The best order of 9 unequal ions on a ring

9 classical particles move on a circle of radius 1: 4 of kind A (charge q = 4), 2 of kind B (charge q = 6) and 3 of kind C (charge q = 9). A pair at chord distance r adds qq′/r. Find the order in the ground state, and enclose its energy E₀.

Bounds, including the cost of other orders, are rounded outwards (lower ones down, upper ones up), and the closest rival's energy down and its slack up. Percentages come from the printed bounds.

Clusters first. Each pair is best off diametrically opposite, which gives AA 6 × 8, AB 8 × 12, AC 12 × 18, BB 1 × 18, BC 6 × 27, CC 3 × 40.5. So E₀ ≥ 661.5. The sum of a triple's three such pair energies has the minimum (certified as below) AAA 27.713 (×4), AAB 36.823 (×12), AAC 50.162 (×18), ABB 48.317 (×4), ABC 65.133 (×24), ACC 87.046 (×12), BBC 82.851 (×3), BCC 108.713 (×6), CCC 140.296 (×1). Each pair lies in 7 triples, and dividing the total by 7 gives E₀ ≥ 756.82. The 126 clusters of 4, divided by 21, give 831.95. The 126 clusters of 5, divided by 35, give 894.84.

In a fixed cyclic order a pair's angle θ stays between 0 and 2π, and with r = 2 sin(θ/2) its energy has a second derivative of at least (1/8)qq′. Under shifts δ with Σqδ = 0, the pairs' Taylor terms ½ × (1/8)qq′(δ − δ′)² add up to (55/16)Σqδ², as Σq = 55. So trial angles with net torques G (per radian) bound their whole order by E ≥ E_trial − Σ (4/55)G²/q. Take ABBACACAC at 0, 35.3, 75.2, 110.5, 151.7, 193.5, 235.3, 277.1, 318.8 degrees. For each later particle, a row gives the distance, the pair energy and the torque on that particle, each calculated from the angles.
A₁ | 0.606, 39.57763, 62.194 | 1.22, 19.66745, 12.769 | 1.643, 9.73654, 3.377 | 1.939, 18.56323, 2.34 | 1.986, 8.05584, −0.477 | 1.772, 20.32064, −5.323 | 1.324, 12.08521, −6.842 | 0.704, 51.15938, −68.054
B₂ | 0.682, 52.75499, 72.669 | 1.22, 19.66745, 12.769 | 1.7, 31.76872, 9.849 | 1.964, 12.22047, 1.177 | 1.97, 27.41652, −2.417 | 1.716, 13.98496, −4.185 | 1.238, 43.61212, −27.661
B₃ | 0.606, 39.57763, 62.194 | 1.238, 43.61212, 27.661 | 1.717, 13.97766, 4.174 | 1.97, 27.41231, 2.404 | 1.964, 12.22253, −1.182 | 1.7, 31.76872, −9.849
A₄ | 0.704, 51.15938, 68.054 | 1.325, 12.07328, 6.823 | 1.772, 20.31136, 5.309 | 1.986, 8.05501, 0.473 | 1.939, 18.56323, −2.34
C₅ | 0.713, 50.4572, 66.067 | 1.333, 60.76223, 33.979 | 1.777, 20.25619, 5.227 | 1.987, 40.75799, 2.304
A₆ | 0.713, 50.4572, 66.067 | 1.333, 12.00242, 6.712 | 1.776, 20.26533, 5.241
C₇ | 0.713, 50.4572, 66.067 | 1.332, 60.82162, 34.072
A₈ | 0.712, 50.57279, 66.392
particle | G | slack
A₁ | 0.016 | 4.7×10⁻⁶
B₂ | −0.007 | 5.9×10⁻⁷
B₃ | 0.036 | 1.6×10⁻⁵
A₄ | 0.021 | 8.0×10⁻⁶
C₅ | 0.327 | 0.00086
A₆ | −0.256 | 0.0012
C₇ | −0.12 | 0.00012
A₈ | −0.122 | 0.00027
C₉ | 0.105 | 8.9×10⁻⁵
The rows' pair energies sum to 179.16592 + 201.42523 + 168.57097 + 110.16226 + 172.23361 + 82.72495 + 111.27882 + 50.57279. The minimum for ABBACACAC is therefore in [1076.1319, 1076.1346].

trial for ABBACACAC | lower | upper | gap/E₀
equal spacing | 1052 | 1079 | 2.5%
equilibrium rounded to 5° | 1061 | 1078 | 1.6%
equilibrium rounded to 1° | 1075.42 | 1076.19 | 0.072%
equilibrium rounded to 0.1° | 1076.1319 | 1076.1346 | 0.00025%
Measured from the final upper bound, the cluster bounds leave 39%, 30%, 23% and 17%.

The closest rival, ABACACABC, taken at 0, 35.2, 70.5, 111.7, 153.4, 195.1, 236.4, 272.1, 318.8, has the torques −0.05, 0.514, −0.188, −0.136, −0.12, −0.147, 0.393, −0.032, −0.234, so it can't go below its energy less its slack, 1076.262 − 0.008 = 1076.254. Certifying all 76 orders (up to rotation and reflection) at their equilibria, in interval arithmetic, took 0.1 s. The table has the lowest 14 and the highest two.
rank | order | spacings, each to the nearest degree | E, at least
1 | ABBACACAC | 35, 40, 35, 41, 42, 42, 42, 42, 41 | 1076.1342
2 | ABACACABC | 35, 35, 41, 42, 42, 41, 36, 47, 41 | 1076.261
3 | ABACABCAC | 35, 35, 41, 41, 36, 47, 42, 42, 41 | 1076.276
4 | AACACABBC | 31, 41, 42, 42, 41, 35, 40, 47, 41 | 1076.369
5 | AACABBCAC | 31, 41, 41, 35, 40, 47, 42, 42, 41 | 1076.390
6 | ABABCACAC | 35, 35, 35, 47, 42, 42, 42, 42, 41 | 1076.407
7 | AACBACABC | 31, 41, 47, 36, 41, 41, 36, 47, 41 | 1076.491
8 | AACABCABC | 31, 41, 41, 36, 47, 41, 36, 47, 41 | 1076.497
9 | AACABCBAC | 31, 41, 41, 36, 47, 47, 36, 41, 41 | 1076.516
10 | AABBCACAC | 30, 35, 40, 47, 42, 42, 42, 42, 41 | 1076.582
11 | AACACBABC | 31, 41, 42, 42, 47, 35, 35, 47, 41 | 1076.583
12 | AABCACABC | 30, 35, 47, 42, 42, 41, 36, 47, 41 | 1076.644
13 | AACABACBC | 31, 41, 41, 35, 35, 41, 47, 47, 41 | 1076.646
14 | AABCBACAC | 30, 35, 47, 47, 36, 41, 42, 42, 41 | 1076.648
75 | AAAABBCCC | 30, 29, 29, 34, 40, 47, 55, 54, 41 | 1079.16
76 | AAAABCCCB | 29, 29, 29, 35, 47, 54, 54, 47, 35 | 1079.52
The first equilibrium's energy is at most 1076.1343. So 1076.1342 ≤ E₀ ≤ 1076.1343, and the ground state is ABBACACAC. Any inequivalent order costs at least 0.12 more, about 0.011% of E₀.